Boundary terms in a cluster bound for the Hubbard model on the kagome strip at n = 1

Spin-½ electrons move on an infinite one-dimensional lattice with sites A, B, C, D and E in each cell. Each cell's bonds, with the far end's cell offset in brackets, are of three types:
  α (spokes): A–B, A–C, A–D, A–E
  β (edges): B–D, C–E
  γ (edges): D–B(1), E–C(1)
Coordination numbers are 4 for A, and 3 for B, C, D and E.

  H = −Σ_bonds t T_ij + Σ_sites U d_i,

with T_ij = Σ_σ (c†_iσ c_jσ + h.c.), n_i = n_i↑ + n_i↓ and d_i = n_i↑ n_i↓. Here t = 1 and U = 8. There is n = 1 electron per site, and e is the ground-state energy per site.

Take the cluster A0 B0 D0 B1, with sites numbered 1 to 4 in that order. Sites are named by position, so B1 is site B of cell 1. Which equalities between the means of equivalent operators raise its lower bound on e most, starting from equal weights?

Bounds are rounded outwards (lower ones down, upper ones up). Gaps and percentages come from the printed numbers.

Averaging a ground state over the lattice's symmetries keeps its energy and gives equivalent terms equal means. The equivalent sites are B ~ C ~ D ~ E. So if a cluster operator h has the same total coefficient, for each type of term, as one cell of H − μ Σ n_i, then 5e − 5μ = ⟨h⟩, which is at least the lowest level λ of h over all sectors of particle number and Sᶻ. Each bound has its own best μ, and a cluster's means refer to a mixture of the lowest states of h with the right density. The cluster has the bonds α 12 13, β 23, γ 34. Equal weights give
  h = −2(T_12 + T_13 + T_23 + T_34) + 8 d_1 + (32/3)(d_2 + d_3 + d_4) − μ[n_1 + (4/3)(n_2 + n_3 + n_4)],
and e ≥ −0.7138 at μ ≈ 2.54. The largest sector has 36 states. Some of the means that should agree are (uncertified)
  d_2 0.057, d_3 0.091, d_4 0.070;
  T_12 1.284, T_13 0.399;
  n_2 0.965, n_3 1.028, n_4 1.025.

Upper bounds come from trial states. Uncorrelated sites, filled at random so as to minimize just the on-site terms, have energy 0. A Hartree–Fock state in a doubled cell (local spins up to 0.46, hardly any net spin) gives e ≤ −0.3190. Matrix-product states of bond dimension 16, 40 and 100 give e ≤ −0.3843, −0.4089 and −0.4126. A gap is the distance from a lower bound to −0.4126, relative to the energy 0.4126 gained over the uncorrelated sites.

If operators F and G are equivalent in the lattice, a multiple of F − G may be added to h, and the best one forces ⟨F⟩ = ⟨G⟩. We write S_i for the spin at i, X_ij = Σ_σ (c†_iσ c_jσ + h.c.) n_i,−σ and Y_ij = Σ_σ (c†_iσ c_jσ + h.c.)(n_i,−σ − n_j,−σ)². For the five types of operator whose means disagree most, among simple ones on up to three orbitals, imposing just the most violated relation gives
  n_3 T_12 − n_2 T_13, with mean 1.024: e ≥ −0.6667;
  Y_12 − Y_13, with mean 0.929: e ≥ −0.6648;
  T_12 − T_13, with mean 0.885: e ≥ −0.6675;
  S_1·S_3 − S_1·S_2, with mean 0.587: e ≥ −0.6535;
  n_2 S_1·S_3 − n_3 S_1·S_2, with mean 0.584: e ≥ −0.6540.
Each step below makes such trials and keeps the best, reoptimizing all coefficients. An arrow is a translation, and ~ another symmetry.
step | F | G | their sites | ⟨F⟩, ⟨G⟩ before | both after | lower bound | its rise as a share of the starting gap
1 | S_1·S_3 | S_1·S_2 | A0 D0 ~ A0 B0 | −0.021, −0.608 | −0.359 | −0.6535 | 20%
2 | n_4 d_3 | n_3 d_4 | B1 D0 ~ D0 B1 | 0.053, 0.012 | 0.034 | −0.6357 | 5.9%
3 | X_21 | X_31 | B0 A0 ~ D0 A0 | 0.505, 0.390 | 0.430 | −0.6315 | 1.4%
4 | d_4 | d_2 | B1 → B0 | 0.090, 0.044 | 0.061 | −0.6086 | 7.6%
5 | X_23 | X_32 | B0 D0 ~ D0 B0 | 0.287, 0.163 | 0.169 | −0.5905 | 6.0%
6 | X_34 | X_43 | D0 B1 ~ B1 D0 | 0.507, 0.393 | 0.438 | −0.5868 | 1.2%
7 | n_4 | n_2 | B1 → B0 | 1.031, 0.997 | 1.016 | −0.5806 | 2.1%
8 | n_2 T_13 | n_3 T_12 | B0 A0 D0 ~ D0 A0 B0 | 0.837, 0.735 | 0.776 | −0.5787 | 0.6%
9 | Y_12 | Y_13 | A0 B0 ~ A0 D0 | 0.731, 0.667 | 0.705 | −0.5744 | 1.4%
10 | T_13 | T_12 | A0 D0 ~ A0 B0 | 0.817, 0.794 | 0.802 | −0.5704 | 1.3%
11 | n_1 n_2 | n_1 n_3 | A0 B0 ~ A0 D0 | 0.922, 0.912 | 0.911 | −0.5684 | 0.7%
12 | d_2 S_1·S_3 | d_3 S_1·S_2 | B0 A0 D0 ~ D0 A0 B0 | −0.005, −0.011 | −0.011 | −0.5673 | 0.4%

At step 4 the largest mismatch, 0.099 between X_43 and X_34, would have gained 0.0024, against 0.0229 for the one kept. Steps 1, 2, 3, 5, 6, 8, 9, 11 and 12 bring in operators that h did not contain. Rounded to three decimals, the final certificate, at μ = 3.17, adds to h
  0.005(S_1·S_3 − S_1·S_2) + 11.746(n_4 d_3 − n_3 d_4) + 1.211(X_21 − X_31) + 3.903(d_4 − d_2) + 1.162(X_23 − X_32) + 0.798(X_34 − X_43) + 2.952(n_4 − n_2) + 0.055(n_2 T_13 − n_3 T_12) + 1.949(Y_12 − Y_13) + 1.54(T_13 − T_12) + 1.825(n_1 n_2 − n_1 n_3) + 1.83(d_2 S_1·S_3 − d_3 S_1·S_2).
With 0, 1, 2, … electrons the lowest levels are about 0.00, −9.97, −17.71, −18.686, −18.687, −18.687, −16.83, −6.99, 8.30. The proved minimum gives e ≥ [−18.6870 + 3.17 × 5]/5 = −0.5674. A separate certificate, not shown, has less rounded coefficients, and its own minimum over all particle numbers gives −0.5673.

Optimizing the weights of H's terms imposes 5 relations and gives −0.5801. Whole families, with P_ij = c†_i↑ c†_i↓ c_j↓ c_j↑ + h.c., S_ij = ½ c†_i σ c_j + h.c. (σ being the Pauli matrices) and R_kij = c†_k↑ c†_k↓ (c_i↓ c_j↑ + c_j↓ c_i↑) + h.c., add to that:
family | more relations | lower bound | share of that gap closed
+ n_i d_j | 4 | −0.5709 | 5.5%
+ d_k S_i·S_j | 1 | −0.5714 | 5.2%
+ S_k·S_ij | 1 | −0.5721 | 4.8%
+ X_ij | 4 | −0.5727 | 4.4%
+ n_i n_j | 1 | −0.5752 | 2.9%
+ Y_ij | 1 | −0.5752 | 2.9%
+ S_i·S_j | 1 | −0.5791 | 0.6%
+ P_ij | 1 | −0.5794 | 0.4%
+ d_k T_ij | 1 | −0.5795 | 0.4%
+ n_k S_i·S_j | 1 | −0.5797 | 0.2%
+ n_k T_ij | 1 | −0.5798 | 0.2%
+ the families on up to two orbitals together | 13 | −0.5659 | 8.5%
+ the families on up to three orbitals together | 19 | −0.5630 | 10%
The first eight families' largest mismatches at the optimized weights are n_1 d_3 0.031 against n_1 d_2 0.014; d_2 S_1·S_3 0.002 against d_3 S_1·S_2 −0.013; S_2·S_13 −0.037 against S_3·S_12 −0.106; X_13 0.379 against X_12 0.326; n_1 n_3 0.899 against n_1 n_2 0.882; Y_12 0.767 against Y_13 0.731; S_1·S_2 −0.317 against S_1·S_3 −0.367; P_12 0.065 against P_13 0.058.
The families d_i d_j and R_kij, with two relations in all, gain next to nothing alone and have no row. The last row took 0.2 s from a warm start, and the twelve chosen relations reach 97% of its gain over their starting point.

The gap 0.1504 of the best bound splits among the terms of H by the difference of their uncertified means:
term | coefficient per site | mean in the bound | in the best trial state | part of the gap
d_i on A | 1.6 | 0.0566 | 0.0497 | −0.011
d_i on B, C, D and E | 6.4 | 0.0691 | 0.0474 | −0.139
T_ij on α bonds | −0.8 | 0.8672 | 0.4667 | 0.320
T_ij on β bonds | −0.4 | 0.1599 | 0.3019 | −0.057
T_ij on γ bonds | −0.4 | 0.8450 | 0.7531 | 0.037

Result: −0.5630 ≤ e ≤ −0.4126, a gap of 36%. The lower bound comes from adding the families on up to three orbitals together, by a separate certificate that is not shown. The best mean-field energy found, −0.3190, is too high by 0.0936 to 0.2440.